Boundary terms in a cluster bound for the Kondo lattice model on a chain with triangles and three sites per cell at n = 4/3

Spin-½ electrons move on an infinite one-dimensional lattice with sites A, B and C in each cell. Each site i also has a localized spin ½, labelled i′. Each cell's bonds, with the far end's cell offset in brackets, are of three types:
  α: A–B, B–A(1)
  β: A–C
  γ: B–B(1)
Coordination numbers are 3 for A, 4 for B, and 1 for C.

  H = −Σ_bonds t T_ij + Σ_sites J_K S_i·S_i′,

with T_ij = Σ_σ (c†_iσ c_jσ + h.c.), n_i = n_i↑ + n_i↓ and S_i the spin at i. Here t = 1 and J_K = 1. There are n = 4/3 electrons per site, or 4 per cell, and e is the ground-state energy per site.

Take the cluster A0 B0 C0 B1, with sites numbered 1 to 4 in that order. Sites are named by position, so B1 is site B of cell 1. Which equalities between the means of equivalent operators raise its lower bound on e most, starting from equal weights?

Bounds are rounded outwards (lower ones down, upper ones up). Gaps and percentages come from the printed numbers.

Averaging a ground state over the lattice's symmetries keeps its energy and gives equivalent terms equal means. So if a cluster operator h has the same total coefficient, for each type of term, as one cell of H − μ Σ n_i, then 3e − 4μ = ⟨h⟩, which is at least the lowest level λ of h over all sectors of particle number and Sᶻ. Each bound has its own best μ, and a cluster's means refer to a mixture of the lowest states of h with the right density. The cluster has the bonds α 12, β 13, γ 24. Equal weights give
  h = −2 T_12 − (T_13 + T_24) + (S_1·S_1′ + S_3·S_3′) + 0.5(S_2·S_2′ + S_4·S_4′) − μ[(n_1 + n_3) + 0.5(n_2 + n_4)],
and e ≥ −1.8306 at μ ≈ 1.07. The largest sector has 346 states. Some of the means that should agree are (uncertified)
  S_2·S_2′ −0.061, S_4·S_4′ −0.205;
  n_2 0.997, n_4 1.445.

Upper bounds come from trial states. Uncorrelated sites, filled at random so as to minimize just the on-site terms, have energy −0.5. A Fermi sea among frozen local spins (hardly any net spin) gives e ≤ −1.2035. Matrix-product states of bond dimension 16, 40 and 100 give e ≤ −1.2321, −1.2612 and −1.2645, the last with Sᶻ = 1/2 per cell. A gap is the distance from a lower bound to −1.2645, relative to the energy −0.5 + 1.2645 = 0.7645 gained over the uncorrelated sites.

If operators F and G are equivalent in the lattice, a multiple of F − G may be added to h, and the best one forces ⟨F⟩ = ⟨G⟩. We write d_i = n_i↑ n_i↓, X_ij = Σ_σ (c†_iσ c_jσ + h.c.) n_i,−σ and S_ij = ½ c†_i σ c_j + h.c. (σ being the Pauli matrices). For the five types of operator whose means disagree most, among simple ones on up to three orbitals, imposing just the most violated relation gives
  n_4 − n_2, with mean 0.448: e ≥ −1.8058;
  X_42 − X_24, with mean 0.277: e ≥ −1.8107;
  d_4 − d_2, with mean 0.245: e ≥ −1.8189;
  n_4 S_2·S_2′ − n_2 S_4·S_4′, with mean 0.147: e ≥ −1.8273;
  S_2·S_2′ − S_4·S_4′, with mean 0.144: e ≥ −1.8250.
Each step below makes such trials and keeps the best, reoptimizing all coefficients. An arrow is a translation, and ~ another symmetry.
step | F | G | their sites | ⟨F⟩, ⟨G⟩ before | both after | lower bound | its rise as a share of the starting gap
1 | n_4 | n_2 | B1 → B0 | 1.445, 0.997 | 1.111 | −1.8058 | 4.4%
2 | S_2·S_2′ | S_4·S_4′ | B0 → B1 | −0.065, −0.385 | −0.081 | −1.7805 | 4.5%
3 | d_2 | d_4 | B0 → B1 | 0.318, 0.278 | 0.323 | −1.7762 | 0.8%
4 | X_24 | X_42 | B0 B1 ~ B1 B0 | 0.748, 0.702 | 0.736 | −1.7736 | 0.5%
5 | S_2′·S_4 | S_2·S_4′ | B0 B1 ~ B0 B1 | 0.084, 0.018 | 0.044 | −1.7720 | 0.3%
6 | d_2 S_4·S_4′ | d_4 S_2·S_2′ | B0 B1 ~ B1 B0 | −0.016, −0.025 | −0.021 | −1.7716 | 0.1%
7 | d_4 S_2′·S_4′ | d_2 S_2′·S_4′ | B1 B0 ~ B0 B1 | −0.110, −0.158 | −0.139 | −1.7712 | 0.1%
8 | S_2′·S_24 | S_4′·S_24 | B0 B1 ~ B1 B0 | 0.013, 0.0003 | 0.005 | −1.7711 | 0.02%

Steps 3, 4, 5, 6, 7 and 8 bring in operators that h did not contain. Rounded to three decimals, the final certificate, at μ = 1.197, adds to h
  1.053(n_4 − n_2) + 0.439(S_2·S_2′ − S_4·S_4′) + 0.722(d_2 − d_4) + 0.243(X_24 − X_42) + 0.126(S_2′·S_4 − S_2·S_4′) + 0.114(d_2 S_4·S_4′ − d_4 S_2·S_2′) + 0.053(d_4 S_2′·S_4′ − d_2 S_2′·S_4′) + 0.057(S_2′·S_24 − S_4′·S_24).
With 0, 1, 2, … electrons the lowest levels are about 0.00, −4.26, −7.45, −9.35, −10.04, −10.101, −10.101, −9.03, −7.18. The proved minimum gives e ≥ [−10.1015 + 1.197 × 4]/3 ≥ −1.7712. A separate certificate, not shown, has less rounded coefficients, and its own minimum over all particle numbers gives −1.7711.

Optimizing the weights of H's terms imposes 2 relations and gives −1.7805. Whole families (on any orbitals, primed or not) add to that:
family | more relations | lower bound | share of that gap closed
+ n_k S_i·S_j | 3 | −1.7761 | 0.9%
+ d_i | 1 | −1.7762 | 0.8%
+ S_i·S_j | 1 | −1.7769 | 0.7%
+ d_k S_i·S_j | 3 | −1.7781 | 0.5%
+ n_i d_j | 1 | −1.7785 | 0.4%
+ S_k·S_ij | 1 | −1.7801 | 0.1%
+ the families on up to two orbitals together | 4 | −1.7720 | 1.6%
+ the families on up to three orbitals together | 11 | −1.7711 | 1.8%
The single families' largest mismatches at the optimized weights are n_2 S_2′·S_4 0.118 against n_4 S_2·S_4′ 0.011; d_2 0.318 against d_4 0.278; S_2′·S_4 0.111 against S_2·S_4′ 0.015; d_4 S_2′·S_4′ −0.021 against d_2 S_2′·S_4′ −0.054; n_4 d_2 0.249 against n_2 d_4 0.209; S_2′·S_24 0.033 against S_4′·S_24 0.006.
The family X_ij, with one relation, gains next to nothing alone and has no row. The last row took 0.3 s from a warm start, and the eight chosen relations reach 100% of its gain over their starting point.

The gap 0.5066 of the best bound splits among the terms of H by the difference of their uncertified means:
term | coefficient per site | mean in the bound | in the best trial state | part of the gap
S_i·S_i′ on A | 1/3 | −0.13922 | −0.19371 | −0.0182
S_i·S_i′ on B | 1/3 | −0.06837 | −0.26885 | −0.0668
S_i·S_i′ on C | 1/3 | −0.23688 | −0.18180 | 0.0184
T_ij on α bonds | −2/3 | 1.38283 | 0.74961 | 0.4221
T_ij on β bonds | −1/3 | 0.81720 | 0.99043 | −0.0577
T_ij on γ bonds | −1/3 | 1.28572 | 0.65977 | 0.2087
These approximate parts add up to 0.5065.

Result: −1.7711 ≤ e ≤ −1.2645, a gap of 66%. The lower bound comes from the separate certificate for step 8. The best mean-field energy found, −1.2035, is too high by 0.0610 to 0.5676.